# Decoupling the two spins with squares of Cholesky vectors: one C–O σ bond and two lone pairs of ethyl formate with its C2–O3 bond stretched to 1.65 Å

Ethyl formate (C₃H₆O₂, SMILES CCOC=O, with its heavy atoms numbered from the left), with its C2–O3 bond stretched from 1.43 to 1.65 Å. We keep 6 electrons in 4 localized RHF/6-31G orbitals, and freeze the other 34. Filled in the mean field: 1 = sp(O3), 2 = σ(C2–O3), 3 = p(O3). Empty: 4 = σ*(C2–O3). The exchange integrals (pq|pq) listed below are rounded up, to keep the repulsion positive.

H = Σ h_pq E_pq + ½ Σ (pq|rs) (E_pq E_rs − δ_qr E_ps), where E_pq = a†_p↑ a_q↑ + a†_p↓ a_q↓. It is defined by these rounded integrals, in units of 10 millihartree, with h_pq = h_qp and (pq|rs) = (qp|rs) = (rs|pq). Any others are zero.
h11 = −409, h22 = −384, h33 = −368, h44 = −250, h12 = −31, h14 = 5, h24 = 75, h34 = 1
(11|11) = 90, (11|22) = 58, (11|33) = 68, (11|44) = 46, (22|22) = 74, (22|33) = 60, (22|44) = 59, (33|33) = 70, (33|44) = 46, (44|44) = 61
(12|12) = 4, (13|13) = 9, (14|14) = 4, (23|23) = 6, (24|24) = 17, (34|34) = 2
(11|12) = 2, (11|14) = 1, (11|24) = −18, (22|12) = 5, (22|14) = −4, (22|24) = −12, (33|12) = 2, (33|24) = −17, (44|12) = 3, (44|14) = −3, (44|24) = 1
(12|14) = −3, (12|24) = −2, (13|23) = 3, (13|34) = −1, (23|34) = −2

Proved bounds are rounded outwards, and the gaps between them come from the printed numbers. Means, estimates and other approximate numbers below are rounded one at a time, so a list of them can miss its exact total in the last digit, and one that shows as zero may just be small. The bounds and gains that are used to compare choices come from unrounded coefficients, so a proof with rounded ones can differ from them. Choices that are combined are tuned again together, so their gains do not simply add.

The aim is to bound the lowest energy E of 6 electrons from below. Every level has a state with three electrons of each spin. One spin then has 4 states, against 16 for both together. So the plan is to pay for the repulsion between opposite spins with squares, and to solve what is left for each spin exactly.

## A trial state

H is small enough to diagonalize numerically, so we use the ground state and its energy to choose a short trial state, allowing up to seven configurations and 26 determinants in all. For an upper bound, mix these configurations, where |2↑2↓⟩ means a†_1↑ a†_1↓ a†_2↑ a†_3↑ a†_3↓ a†_4↓ acting on the vacuum, and so on:
φ1 = |2220⟩
φ2 = |2022⟩
φ3 = |2↑2↓⟩ − |2↓2↑⟩
φ4 = |0222⟩
φ5 = |↑↓22⟩ − |↓↑22⟩
φ6 = |↑22↓⟩ − |↓22↑⟩
The determinant |2220⟩ has the energy −2·409 − 2·384 − 2·368 + 90 + 74 + 70 + 4·58 + 4·68 + 4·60 − 2·4 − 2·9 − 2·6 = −1382. By the Slater–Condon rules, the lower triangle of ⟨φi|H + 1382|φj⟩ is
φ1: 0
φ2: 17, 159
φ3: −4, 22, 176
φ4: 4, 4, 6, 193
φ5: 0, −44, −8, −38, 312
φ6: 2, 4, 40, −6, −40, 142
Take ψ = 50 φ1 − 6 φ2 + 2 φ3 − φ4 − φ5 − φ6. Then ⟨ψ|H + 1382|ψ⟩ = −5805 and ⟨ψ|ψ⟩ = 2549, so E ≤ −1382 − 5805/2549 ≤ −1384.27.

## The repulsion between the spins

For one spin, let δn1 be the occupation of orbital 1 less its value in φ1, let T12 = a†_1 a_2 + a†_2 a_1, and so on, and let X_pq be δn_p for p = q and T_pq for p < q. Then
H = −606 + H↑ + H↓ + C, with C = Σ (pq|rs) X_pq↑ X_rs↓.
Here H↑ has all the terms that act only on up electrons, along with the mean field of the down electrons in φ1, and likewise H↓. Eliminate δn4, since the δn add up to zero, and factorize C by Cholesky's method, each time taking the largest remaining diagonal element among the T that excite φ1. With the vectors rounded, and their weights lowered to keep the rest positive,
C = 16.9 L1↑ L1↓ + 3.9 L2↑ L2↓ + 1.9 L3↑ L3↓ + C′
L1 = T24 − 1.12 δn1 − 0.76 δn2 − 1.06 δn3 − 0.12 T12
L2 = T14 + δn1 − 0.25 δn2 + 0.75 δn3 − 0.75 T12
L3 = T34 − 0.5 T13 − T23
Exact elimination shows that the matrix of C′ is positive too, so C′ is a sum of more such terms.

## The plain squares

The square (L↑ + L↓)² shows that L↑ L↓ ≥ −½ L↑² − ½ L↓². Using this for every term cancels the repulsion within each spin too, and leaves each spin the one-electron operator
F = −399.5 − 30.5 δn1 − 50.5 δn2 − 15.5 δn3 + 10 δn4 − 18 T12 + 1.5 T14 − 11 T24 + T34
Its lowest eigenvalue, rounded down and checked in exact arithmetic, gives Onsager's bound, E ≥ −606 − 2·402.03 = −1410.06, which is about 25.79 below the upper bound. In φ1, each T_ia from a filled to an empty orbital has ⟨T_ia²⟩ = 1, so these squares have the mean Σ (ia|ia) = 4 + 17 + 2 = 23.

## Squares that nearly vanish

Let A be the anti-Hermitian partner of L, with a†_i a_a − a†_a a_i in place of each such T_ia, and no other terms. Then L + A annihilates φ1. For any w > 0 and any y,
w |L↑ + y A↑ + L↓/4w|² = ½ L↑ L↓ + w |L↑ + y A↑|² + L↓²/16w,
where |B|² = B†B, and the same square with the spins exchanged pays for the other half. The plain square has w = ¼ and y = 0. With y near 1, a larger w lowers φ1 less, but lowers the state that L excites more. Suppose that L has the weight K, and that the state excited by its first T lies Δ above φ1 in F. If nothing else mattered, the best values would be w = √(Δ² + K²)/4K and y = Δ/√(Δ² + K²), and would raise the bound by K + Δ − √(Δ² + K²).

That estimate takes each vector alone, and ignores all other states and terms. The last column is what each really adds to those above it, with every w and y tuned (computed, not proved).

| vector | K | Δ | estimated w | estimated gain | computed gain |
| --- | --- | --- | --- | --- | --- |
| L1 | 16.9 | 60.5 | 0.9 | 14.58 | 11.99 |
| L2 | 3.9 | 40.5 | 2.6 | 3.71 | 4.57 |
| L3 | 1.9 | 25.5 | 3.4 | 1.83 | 1.82 |

Treat L1, L2 and L3, and keep the plain squares for the rest. Each spin is then left with the matrix F − Σ K (w |L + y A|² + L²/16w − ½ L²). Rounding can spoil the best w and y, so for a proof we tune them three times, with different safety margins, and keep the best rounded set.
Tuning gives (w, y) = (0.44, 1.01) for L1, (w, y) = (0.54, 1.33) for L2 and (w, y) = (0.98, 1.14) for L3. With one spin's occupations written in a row, the diagonal elements of its matrix are then about
1110: −391.4, 1101: −384.9, 1011: −365.2, 0111: −371.9
Its lowest eigenvector has a weight of about 0.83 on the mean field, and its lowest eigenvalue is at least −392.84. So E ≥ −606 − 2·392.84 = −1391.68.

The lower bound is at most 7.41 below the upper bound. Evaluating each nonnegative part in ψ shows where that slack lies.

| part | slack |
| --- | --- |
| the squares for L1 | 2.14 |
| the squares for L2 | 1.25 |
| the squares for L3 | 0.35 |
| the plain squares for the rest of C | 0.66 |
| each spin's matrix, above its lowest eigenvalue | 3.00 |
| rounding of the total and of the rows above | 0.01 |

## Recentring

Each spin can now move away from the mean field without paying for the repulsion between the two spins' displacements. To make it pay, measure each X from a new centre x. Then
C = Σ (pq|rs) [(X↑ − x)_pq (X↓ − x)_rs + x_pq (X↑ + X↓ − x)_rs].
Treat the first term as before, with the same A, and give each spin its own linear term and half of the constant. The best centres are the means of the X in the lowest state, or mixture of states, that results.

In the present eigenvector, the largest means are about −0.49 for T14, 0.53 for T24 and −0.21 for T34. A numerical search leads to the centres −0.02 for δn1, −0.03 for δn2, 0.05 for δn4, 0.05 for T12, 0.01 for T13, −0.05 for T14, −0.01 for T23, 0.05 for T24 and −0.11 for T34.
Tuning gives (w, y) = (0.65, 0.97) for L1, (w, y) = (0.7, 1.05) for L2 and (w, y) = (1.6, 1.03) for L3. With one spin's occupations written in a row, the diagonal elements of its matrix are then about
1110: −390.5, 1101: −388.4, 1011: −377.3, 0111: −370.1
Its lowest eigenvector has a weight of about 0.99 on the mean field, and its lowest eigenvalue is at least −390.52. So E ≥ −606 − 2·390.52 = −1387.04.

The lower bound is at most 2.77 below the upper bound. Evaluating each nonnegative part in ψ shows where that slack lies.

| part | slack |
| --- | --- |
| the squares for L1 | 0.76 |
| the squares for L2 | 0.73 |
| the squares for L3 | 0.32 |
| the plain squares for the rest of C | 0.69 |
| each spin's matrix, above its lowest eigenvalue | 0.26 |
| rounding of the total and of the rows above | 0.01 |

## Result

So −1387.04 ≤ E ≤ −1384.27 is proved for this Hamiltonian. The window is 2.77 wide (about 28 millihartree), against the 2.27 by which the upper bound lies below the mean-field determinant. Diagonalizing in floating point gives E ≈ −1384.35, which isn't part of the proof.

# The same method for one C–O σ bond and two lone pairs of ethyl formate with its C2–O3 bond stretched to 2.35 Å

Ethyl formate (C₃H₆O₂, SMILES CCOC=O, with its heavy atoms numbered from the left), with its C2–O3 bond stretched from 1.43 to 2.35 Å. We keep 6 electrons in 4 localized RHF/6-31G orbitals, and freeze the other 34. Filled in the mean field: 1 = sp(O3), 2 = σ(C2–O3), 3 = p(O3). Empty: 4 = σ*(C2–O3). The exchange integrals (pq|pq) listed below are rounded up, to keep the repulsion positive.

H = Σ h_pq E_pq + ½ Σ (pq|rs) (E_pq E_rs − δ_qr E_ps), where E_pq = a†_p↑ a_q↑ + a†_p↓ a_q↓. It is defined by these rounded integrals, in units of 5 millihartree, with h_pq = h_qp and (pq|rs) = (qp|rs) = (rs|pq). Any others are zero.
h11 = −817, h22 = −686, h33 = −705, h44 = −379, h12 = −42, h14 = 12, h24 = 148, h34 = 1
(11|11) = 177, (11|22) = 120, (11|33) = 135, (11|44) = 67, (22|22) = 130, (22|33) = 115, (22|44) = 81, (33|33) = 137, (33|44) = 64, (44|44) = 109
(12|12) = 13, (13|13) = 20, (14|14) = 5, (23|23) = 8, (24|24) = 23, (34|34) = 2
(11|12) = −3, (11|24) = −34, (22|12) = 10, (22|14) = −6, (22|24) = −28, (33|12) = 2, (33|14) = −2, (33|24) = −31, (44|12) = 5, (44|14) = −4, (44|24) = 11
(12|14) = −7, (12|24) = −2, (13|23) = 5, (13|34) = −1, (14|24) = 1, (23|34) = −3

The aim is to bound the lowest energy E of 6 electrons from below. Every level has a state with three electrons of each spin. One spin then has 4 states, against 16 for both together.

## A trial state

H is small enough to diagonalize numerically, so we use the ground state and its energy to choose a short trial state, allowing up to seven configurations and 26 determinants in all. For an upper bound, mix these configurations, where |2↑2↓⟩ means a†_1↑ a†_1↓ a†_2↑ a†_3↑ a†_3↓ a†_4↓ acting on the vacuum, and so on:
φ1 = |2220⟩
φ2 = |2022⟩
φ3 = |2↑2↓⟩ − |2↓2↑⟩
φ4 = |↑↓22⟩ − |↓↑22⟩
φ5 = |0222⟩
The determinant |2220⟩ has the energy −2·817 − 2·686 − 2·705 + 177 + 130 + 137 + 4·120 + 4·135 + 4·115 − 2·13 − 2·20 − 2·8 = −2574. By the Slater–Condon rules, the lower triangle of ⟨φi|H + 2574|φj⟩ is
φ1: 0
φ2: 23, 205
φ3: 0, 78, 174
φ4: −2, −74, −6, 548
φ5: 5, 13, 14, −48, 384
Take ψ = 50 φ1 − 7 φ2 + 3 φ3 − φ4 − φ5. Then ⟨ψ|H + 2574|ψ⟩ = −8131 and ⟨ψ|ψ⟩ = 2570, so E ≤ −2574 − 8131/2570 ≤ −2577.16.

## The repulsion between the spins

For one spin, let δn1 be the occupation of orbital 1 less its value in φ1, let T12 = a†_1 a_2 + a†_2 a_1, and so on, and let X_pq be δn_p for p = q and T_pq for p < q. Then
H = −1184 + H↑ + H↓ + C, with C = Σ (pq|rs) X_pq↑ X_rs↓.
Eliminate δn4, since the δn add up to zero, and factorize C by Cholesky's method, each time taking the largest remaining diagonal element among the T that excite φ1. With the vectors rounded, and their weights lowered to keep the rest positive,
C = 22.8 L1↑ L1↓ + 4.9 L2↑ L2↓ + 1.9 L3↑ L3↓ + C′
L1 = T24 − 1.96 δn1 − 1.7 δn2 − 1.83 δn3 − 0.09 T12 + 0.04 T14
L2 = T14 + 1.17 δn1 − 0.09 δn2 + 0.74 δn3 − 1.39 T12 + 0.02 T24
L3 = T34 − 0.5 T13 − 1.5 T23
Exact elimination shows that the matrix of C′ is positive too, so C′ is a sum of more such terms.

## The plain squares

The square (L↑ + L↓)² shows that L↑ L↓ ≥ −½ L↑² − ½ L↓². Using this for every term cancels the repulsion within each spin too, and leaves each spin the one-electron operator
F = −710 − 60.5 δn1 − 43 δn2 − 14.5 δn3 − 24.5 δn4 − 30.5 T12 − 0.5 T14 − 24.5 T24 + T34
Its lowest eigenvalue, rounded down and checked in exact arithmetic, gives Onsager's bound, E ≥ −1184 − 2·732.97 = −2649.94, which is about 72.78 below the upper bound. In φ1, each T_ia from a filled to an empty orbital has ⟨T_ia²⟩ = 1, so these squares have the mean Σ (ia|ia) = 5 + 23 + 2 = 30.

## Squares that nearly vanish

The last column is what each really adds to those above it, with every w and y tuned (computed, not proved).

| vector | K | Δ | estimated w | estimated gain | computed gain |
| --- | --- | --- | --- | --- | --- |
| L1 | 22.8 | 18.5 | 0.3 | 11.94 | 5.13 |
| L2 | 4.9 | 36 | 1.9 | 4.57 | 4.87 |
| L3 | 1.9 | −10 | no room | no room | 1.81 |

Treat L1 and L2, and keep the plain squares for the rest.
Tuning gives (w, y) = (0.25, 0.41) for L1 and (w, y) = (0.3, 1.79) for L2. With one spin's occupations written in a row, the diagonal elements of its matrix are then about
1110: −705.8, 1101: −720.0, 1011: −697.2, 0111: −684.2
Its lowest eigenvector has a weight of about 0.24 on the mean field, and its lowest eigenvalue is at least −727.97. So E ≥ −1184 − 2·727.97 = −2639.94.

The lower bound is at most 62.78 below the upper bound.

| part | slack |
| --- | --- |
| the squares for L1 | 14.52 |
| the squares for L2 | 3.90 |
| the plain squares for the rest of C | 3.31 |
| each spin's matrix, above its lowest eigenvalue | 41.05 |

## Recentring

Each spin can now move away from the mean field without paying for the repulsion between the two spins' displacements. To make it pay, measure each X from a new centre x.

In the present eigenvector, the largest means are about 0.76 for δn4, 0.68 for T12 and 0.72 for T24. With every vector treated, and the centres tuned to suit, going back to the plain square would lose about 1.17 for L3 (computed, not proved). So treat L3 too. For that choice, a numerical search leads to the centres −0.03 for δn1, −0.12 for δn2, −0.01 for δn3, 0.16 for δn4, 0.13 for T12, 0.02 for T13, 0.07 for T14, −0.03 for T23, −0.02 for T24 and −0.17 for T34.
Tuning gives (w, y) = (0.32, 0.75) for L1, (w, y) = (0.35, 0.87) for L2 and (w, y) = (0.53, 0.98) for L3. With one spin's occupations written in a row, the diagonal elements of its matrix are then about
1110: −703.2, 1101: −699.9, 1011: −688.2, 0111: −651.4
Its lowest eigenvector has a weight of about 0.95 on the mean field, and its lowest eigenvalue is at least −703.32. So E ≥ −1184 − 2·703.32 = −2590.64.

The lower bound is at most 13.48 below the upper bound.

| part | slack |
| --- | --- |
| the squares for L1 | 8.29 |
| the squares for L2 | 2.42 |
| the squares for L3 | 0.71 |
| the plain squares for the rest of C | 1.61 |
| each spin's matrix, above its lowest eigenvalue | 0.44 |
| rounding of the total and of the rows above | 0.01 |

## Result

So −2590.64 ≤ E ≤ −2577.16 is proved for this Hamiltonian. The window is 13.48 wide (about 67 millihartree), against the 3.16 by which the upper bound lies below the mean-field determinant. Diagonalizing in floating point gives E ≈ −2577.29, which isn't part of the proof.

# The same method for one empty orbital and three lone pairs of ethyl formate with its C2–O3 bond stretched to 2.85 Å

Ethyl formate (C₃H₆O₂, SMILES CCOC=O, with its heavy atoms numbered from the left), with its C2–O3 bond stretched from 1.43 to 2.85 Å. We keep 6 electrons in 4 localized RHF/6-31G orbitals, and freeze the other 34. Filled in the mean field: 1 = sp(O3), 2 = p′(O3), 3 = p(O3). Empty: 4 = p(C2). The exchange integrals (pq|pq) listed below are rounded up, to keep the repulsion positive.

H = Σ h_pq E_pq + ½ Σ (pq|rs) (E_pq E_rs − δ_qr E_ps), where E_pq = a†_p↑ a_q↑ + a†_p↓ a_q↓. It is defined by these rounded integrals, in units of 10 millihartree, with h_pq = h_qp and (pq|rs) = (qp|rs) = (rs|pq). Any others are zero.
h11 = −409, h22 = −335, h33 = −346, h44 = −154, h12 = −9, h14 = −25, h24 = 64
(11|11) = 84, (11|22) = 65, (11|33) = 66, (11|44) = 28, (22|22) = 63, (22|33) = 58, (22|44) = 30, (33|33) = 67, (33|44) = 25, (44|44) = 54
(12|12) = 11, (13|13) = 11, (14|14) = 3, (23|23) = 3, (24|24) = 8, (34|34) = 1
(11|12) = 3, (11|14) = 7, (11|24) = −14, (22|12) = 2, (22|14) = 4, (22|24) = −13, (33|12) = 2, (33|14) = 5, (33|24) = −13, (44|12) = −3, (44|14) = −1, (44|24) = 7
(12|14) = −3, (12|24) = −1, (13|34) = 1, (14|24) = −2, (23|34) = −1

The aim is to bound the lowest energy E of 6 electrons from below. Every level has a state with three electrons of each spin. One spin then has 4 states, against 16 for both together.

## A trial state

H is small enough to diagonalize numerically, so we use the ground state and its energy to choose a short trial state, allowing up to seven configurations and 26 determinants in all. For an upper bound, mix these configurations, where |↑↓22⟩ means a†_1↑ a†_2↓ a†_3↑ a†_3↓ a†_4↑ a†_4↓ acting on the vacuum, and so on:
φ1 = |2220⟩
φ2 = |2022⟩
φ3 = |↑↓22⟩ − |↓↑22⟩
φ4 = |2↑2↓⟩ − |2↓2↑⟩
The determinant |2220⟩ has the energy −2·409 − 2·335 − 2·346 + 84 + 63 + 67 + 4·65 + 4·66 + 4·58 − 2·11 − 2·11 − 2·3 = −1260. By the Slater–Condon rules, the lower triangle of ⟨φi|H + 1260|φj⟩ is
φ1: 0
φ2: 8, 93
φ3: 4, −12, 300
φ4: 2, 42, 8, 52
Take ψ = 50 φ1 − 6 φ2 − φ3 + 3 φ4. Then ⟨ψ|H + 1260|ψ⟩ = −2188 and ⟨ψ|ψ⟩ = 2556, so E ≤ −1260 − 2188/2556 ≤ −1260.85.

## The repulsion between the spins

For one spin, let δn1 be the occupation of orbital 1 less its value in φ1, let T12 = a†_1 a_2 + a†_2 a_1, and so on, and let X_pq be δn_p for p = q and T_pq for p < q. Then
H = −592 + H↑ + H↓ + C, with C = Σ (pq|rs) X_pq↑ X_rs↓.
Eliminate δn4, since the δn add up to zero, and factorize C by Cholesky's method, each time taking the largest remaining diagonal element among the T that excite φ1. With the vectors rounded, and their weights lowered to keep the rest positive,
C = 7.9 L1↑ L1↓ + 2.4 L2↑ L2↓ + 0.9 L3↑ L3↓ + C′
L1 = T24 − 2.63 δn1 − 2.5 δn2 − 2.5 δn3 − 0.13 T12 − 0.25 T14
L2 = T14 + 1.12 δn1 + 0.02 δn2 + 0.42 δn3 − 1.3 T12 − 0.01 T24
L3 = T34 + T13 − T23
Exact elimination shows that the matrix of C′ is positive too, so C′ is a sum of more such terms.

## The plain squares

The square (L↑ + L↓)² shows that L↑ L↓ ≥ −½ L↑² − ½ L↓². Using this for every term cancels the repulsion within each spin too, and leaves each spin the one-electron operator
F = −340 − 33.5 δn1 − 5.5 δn2 − 5 δn3 − 21 δn4 + 3.5 T12 + 4 T14 − 11 T24
Its lowest eigenvalue, rounded down and checked in exact arithmetic, gives Onsager's bound, E ≥ −592 − 2·361.26 = −1314.52, which is about 53.67 below the upper bound. In φ1, each T_ia from a filled to an empty orbital has ⟨T_ia²⟩ = 1, so these squares have the mean Σ (ia|ia) = 3 + 8 + 1 = 12.

## Squares that nearly vanish

The last column is what each really adds to those above it, with every w and y tuned (computed, not proved).

| vector | K | Δ | estimated w | estimated gain | computed gain |
| --- | --- | --- | --- | --- | --- |
| L1 | 7.9 | −15.5 | no room | no room | 0.43 |
| L2 | 2.4 | 12.5 | 1.3 | 2.17 | 3.25 |
| L3 | 0.9 | −16 | no room | no room | 0.63 |

Treat L2, and keep the plain squares for the rest.
Tuning gives (w, y) = (0.49, 2.88) for L2. With one spin's occupations written in a row, the diagonal elements of its matrix are then about
1110: −343.3, 1101: −356.0, 1011: −356.0, 0111: −345.1
Its lowest eigenvector has a weight of about 0.15 on the mean field, and its lowest eigenvalue is at least −359.48. So E ≥ −592 − 2·359.48 = −1310.96.

The lower bound is at most 50.11 below the upper bound.

| part | slack |
| --- | --- |
| the squares for L2 | 8.39 |
| the plain squares for the rest of C | 11.15 |
| each spin's matrix, above its lowest eigenvalue | 30.57 |

## Recentring

Each spin can now move away from the mean field without paying for the repulsion between the two spins' displacements. To make it pay, measure each X from a new centre x.

In the present eigenvector, the largest means are about −0.82 for δn2, 0.85 for δn4 and 0.70 for T24. With every vector treated, and the centres tuned to suit, going back to the plain square would lose about 3.68 for L1 and 0.44 for L3 (computed, not proved). So treat L1 too. For that choice, a numerical search leads to the centres −0.21 for δn2, 0.21 for δn4, −0.01 for T12, −0.03 for T14 and −0.08 for T24.
Tuning gives (w, y) = (0.27, 0.51) for L1 and (w, y) = (0.43, 0.97) for L2. With one spin's occupations written in a row, the diagonal elements of its matrix are then about
1110: −339.4, 1101: −336.8, 1011: −339.4, 0111: −310.5
Its lowest eigenvector has a weight of about 0.07 on the mean field, and its lowest eigenvalue is at least −339.44. So E ≥ −592 − 2·339.44 = −1270.88.

The lower bound is at most 10.03 below the upper bound.

| part | slack |
| --- | --- |
| the squares for L1 | 6.80 |
| the squares for L2 | 0.90 |
| the plain squares for the rest of C | 2.23 |
| each spin's matrix, above its lowest eigenvalue | 0.09 |
| rounding of the total and of the rows above | 0.01 |

## Result

So −1270.88 ≤ E ≤ −1260.85 is proved for this Hamiltonian. The window is 10.03 wide (about 100 millihartree), against the 0.85 by which the upper bound lies below the mean-field determinant. Diagonalizing in floating point gives E ≈ −1260.90, which isn't part of the proof.